Glauber dynamics of a lattice gas on the star lattice 3.12.12

Every site of the star lattice 3.12.12 (each site has 2 triangle bonds and 1 linking bond) has a particle (●) or none (○). A configuration's weight has a factor 0 per triangle bond with both ends occupied and 3/2 per linking bond with both ends occupied. At rate 1 each site is redrawn given the rest. Bound the generator's least nonzero decay rate Δ, for all large periodic systems whose sides are multiples of 6 cells.

All bounds and ranges are rounded outwards (lower limits down, upper ones up). The percentage width comes from the printed bounds.

Dobrushin's bound. A one-site difference between two coupled copies heals at rate 1. It spreads to a neighbour no faster than its influence, the total variation by which it changes that neighbour's law. So Δ ≥ 1 − Σ influence. Throughout, outside neighbours are treated as independent, even if shared or adjacent, which only adds cases. A site's law, as one neighbour (the partner) changes, with one row for each value of its odds:
other neighbours | odds ●:○ without the partner | P(●) if the partner is ●, ○ | influence
triangle bond:
triangle ●, linking ● | 0:1 | 0, 0 | 0
triangle ○, linking ● | 3:2 | 0, 3/5 | 3/5
triangle ○, linking ○ | 1:1 | 0, 1/2 | 1/2
linking bond:
triangle ●● | 0:1 | 0, 0 | 0
triangle ○○ | 1:1 | 3/5, 1/2 | 1/10
Here 1 − (2·3/5 + 1·0.1) is −3/10, so it fails.

Pairs. Minus the generator is a sum H of projectors hₓ = 1 − (conditional average over site x), which commute unless adjacent, so H² ≥ H + Σ{h,h′} over bonds. Also {h,h′} ≥ −c(h + h′), with c the two sites' maximal correlation given the rest. The largest distinct values:
bond | their odds without each other | joint weights | c²
triangle | 3:2, 3:2 | [[0,3], [3,2]] | 9²/(3·5·3·5) = 9/25
linking | 1:1, 1:1 | [[3,2], [2,2]] | 2²/(5·4·5·4) = 1/100
So the largest c on each bond equals the largest influence, and this gains nothing on Dobrushin.

Clusters. A semidefinite program shares the products in H² among the bonds and the connected sets of k sites, so that each set's Σb{h,h′} + Σah is ≥ 0 for every boundary. Then Δ ≥ 1 − Σa, summed over the sets that contain a site.
k | shapes | boundary cases | Δ ≥ (each a constant) | Δ ≥ (each a depends on the neighbours) | unknowns in the latter | seconds
2 | 2 | 7 | fails (≈ −0.30) | fails (≈ −0.22) | 4 | 0.01
3 | 2 | 22 | 0.305 | 0.350 | 16 | 0.03
4 | 3 | 42 | 0.346 | 0.408 | 30 | 0.07
5 | 3 | 78 | 0.361 | 0.409 | 51 | 0.2
Without the positive products of non-neighbours, k = 5 gives 0.382.

Upper bound. Δ ≤ ⟨H²⟩/⟨H⟩ for any test function. Take Σεₓuₓ, with u = 1, 0 on ●, ○ and ε having phases in multiples of π/3 whose differences have mean cosine −1/2 on triangle bonds and 1 on linking bonds (averaging over the pattern's symmetric images gives every such bond that mean). With dₓ = hₓuₓ, the ratio is 1 + 2Σ_bonds Re(ε*ε′)⟨dd′⟩/Σ_sites |ε|²⟨d²⟩. Each average lies between its extremes over all boundary conditions of a surrounding patch:
patch | ⟨d²⟩ | ⟨dd′⟩ triangle | ⟨dd′⟩ linking | Δ ≤
6 sites (0.01 s) | 0.111 to 0.13 | 0.0588 to 0.0673 | −0.00667 to −0.00431 | 0.515
10 sites (0.02 s) | 0.116 to 0.125 | 0.0607 to 0.0649 | −0.00667 to −0.0053 | 0.472
14 sites (0.03 s) | 0.119 to 0.122 | 0.0626 to 0.0634 | −0.00636 to −0.0056 | 0.441
20 sites (0.6 s) | 0.1198 to 0.1208 | 0.0627 to 0.0632 | −0.00605 to −0.00592 | 0.432
Per cell, the last is 1 + (−6·0.0627 − 6·0.00592)/(6·0.1208). So 0.409 ≤ Δ ≤ 0.432, a width of 5.3% of the upper bound.